Quenched free energy of a disordered Widom–Rowlinson chain

Two species share an infinite chain, one particle to a site, and unlike ones may not be neighbours. A step adds a site, with weight u or v for a particle of the first or second species, or w if it is empty. Steps are independently of type A with (u, v) = (1, 4), B with (u, v) = (6, 1) or C with (u, v) = (2, 3), with probabilities 1/2, 1/4 and 1/4, and w = 1 throughout. Bound γ = lim ⟨ln Z⟩/N = −βf per step.

Bounds are rounded outwards (lower ones down, upper ones up), and the gaps between them come from the printed numbers.

The state is the last site: empty, first or second species. From the old state (row) to the new (column), the transfer matrices are A = [1 1 4; 1 1 0; 1 0 4], B = [1 6 1; 1 6 0; 1 0 1] and C = [1 2 3; 1 2 0; 1 0 3].

By Jensen, averaging Z itself bounds γ from above: (1/2)A + (1/4)B + (1/4)C = [2 5 6; 2 5 0; 2 0 6]/2 has the characteristic polynomial 2λ³ − 13λ² + 15λ + 15 and top eigenvalue 4.4183, so γ ≤ 1.4858. Multiplying each type's matrix by some c > 0 only adds ⟨ln c⟩ to γ, but can improve this annealed bound (Morita). Annealing shifts the types' frequencies to 0.514, 0.247 and 0.239, and c = (16, 16, 17) counters that. It gives [65 162 195; 65 162 0; 65 0 195]/4, with eigenvalue 71.7509, and subtracting (1/2) ln 16 + (1/4) ln 16 + (1/4) ln 17 leaves γ ≤ 1.4855. Such weights on runs of 2 and 3 steps give 1.4777 and 1.47588. From below, ln Z is convex in the entries' logarithms, so each entry may be replaced by its geometric mean: [1 1.8612 2.6321; 1 1.8612 0; 1 0 2.6321] has eigenvalue 3.9292, and γ ≥ 1.3684.

End the product of matrices with the column e = (4, 1, 3), which doesn't change γ. A step M after the k steps W multiplies Z by a weighted mean of the ratios of WMe's components to We's, whatever came earlier. So the mean logarithms of the least and greatest ratio bound γ.
k = 0: Ae = (17, 5, 16): 17/4 to 16/3; Be = (13, 10, 7): 7/3 to 10; Ce = (15, 6, 13): 15/4 to 6. So (1/2) ln(17/4) + (1/4) ln(7/3) + (1/4) ln(15/4) ≤ γ ≤ (1/2) ln(16/3) + (1/4) ln 10 + (1/4) ln 6, or 1.265 ≤ γ ≤ 1.861.
k = 1: AAe = (86, 22, 81): 22/5 to 81/16; ABe = (51, 23, 41): 41/16 to 23/5; ACe = (73, 21, 67): 67/16 to 73/17; BAe = (63, 47, 33): 47/10 to 63/13; BBe = (80, 73, 20): 20/7 to 73/10; BCe = (64, 51, 28): 4 to 51/10; CAe = (75, 27, 65): 9/2 to 5; CBe = (54, 33, 34): 34/13 to 11/2; CCe = (66, 27, 54): 54/13 to 9/2. So 1.349 ≤ γ ≤ 1.604.
k = 2: AAAe = (432, 108, 410): 54/11 to 410/81; AABe = (238, 74, 215): 215/81 to 37/11; AACe = (362, 94, 341): 181/43 to 47/11; ABAe = (242, 110, 195): 242/51 to 110/23; ABBe = (233, 153, 160): 160/41 to 153/23; ABCe = (227, 115, 176): 176/41 to 5; ACAe = (362, 102, 335): 34/7 to 5; ACBe = (223, 87, 190): 190/67 to 29/7; ACCe = (309, 93, 282): 282/67 to 31/7; BAAe = (299, 218, 167): 218/47 to 167/33; BABe = (230, 189, 92): 92/33 to 189/47; BACe = (266, 199, 140): 38/9 to 140/33; BBAe = (378, 345, 96): 189/40 to 24/5; BBBe = (538, 518, 100): 5 to 518/73; BBCe = (398, 370, 92): 23/5 to 370/73; BCAe = (302, 237, 140): 79/17 to 5; BCBe = (286, 252, 88): 22/7 to 84/17; BCCe = (282, 228, 120): 30/7 to 76/17; CAAe = (373, 130, 329): 130/27 to 329/65; CABe = (220, 97, 174): 174/65 to 97/27; CACe = (316, 115, 274): 316/75 to 115/27; CBAe = (256, 157, 162): 128/27 to 81/17; CBBe = (286, 226, 140): 70/17 to 226/33; CBCe = (250, 166, 148): 74/17 to 166/33; CCAe = (324, 129, 270): 43/9 to 5; CCBe = (222, 120, 156): 26/9 to 40/9; CCCe = (282, 120, 228): 38/9 to 40/9. So 1.426 ≤ γ ≤ 1.550.

Gaps are relative to the plain annealed bound's excess over the last row's midpoint, 0.0105.
k | sequences | γ ≥ | γ ≤ | gap | time
2 | 27 | 1.426 | 1.550 | 1181% | <0.01 s
3 | 81 | 1.449 | 1.511 | 590% | <0.01 s
4 | 243 | 1.462 | 1.494 | 305% | <0.01 s
5 | 729 | 1.468 | 1.485 | 162% | <0.01 s
6 | 2,187 | 1.4720 | 1.4799 | 75% | 0.01 s
7 | 6,561 | 1.4736 | 1.4776 | 38% | 0.04 s
8 | 19,683 | 1.4744 | 1.4765 | 20% | 0.1 s
10 | 177,147 | 1.47505 | 1.47555 | 4.8% | 1 s

The periodic chain ABCA = [92 59 224; 52 43 96; 68 38 184] grows at 1.4225 per step, below γ. Long pure stretches, with eigenvalues 5.0514, 7.0242 and 4.2618, give 1.6596, above γ.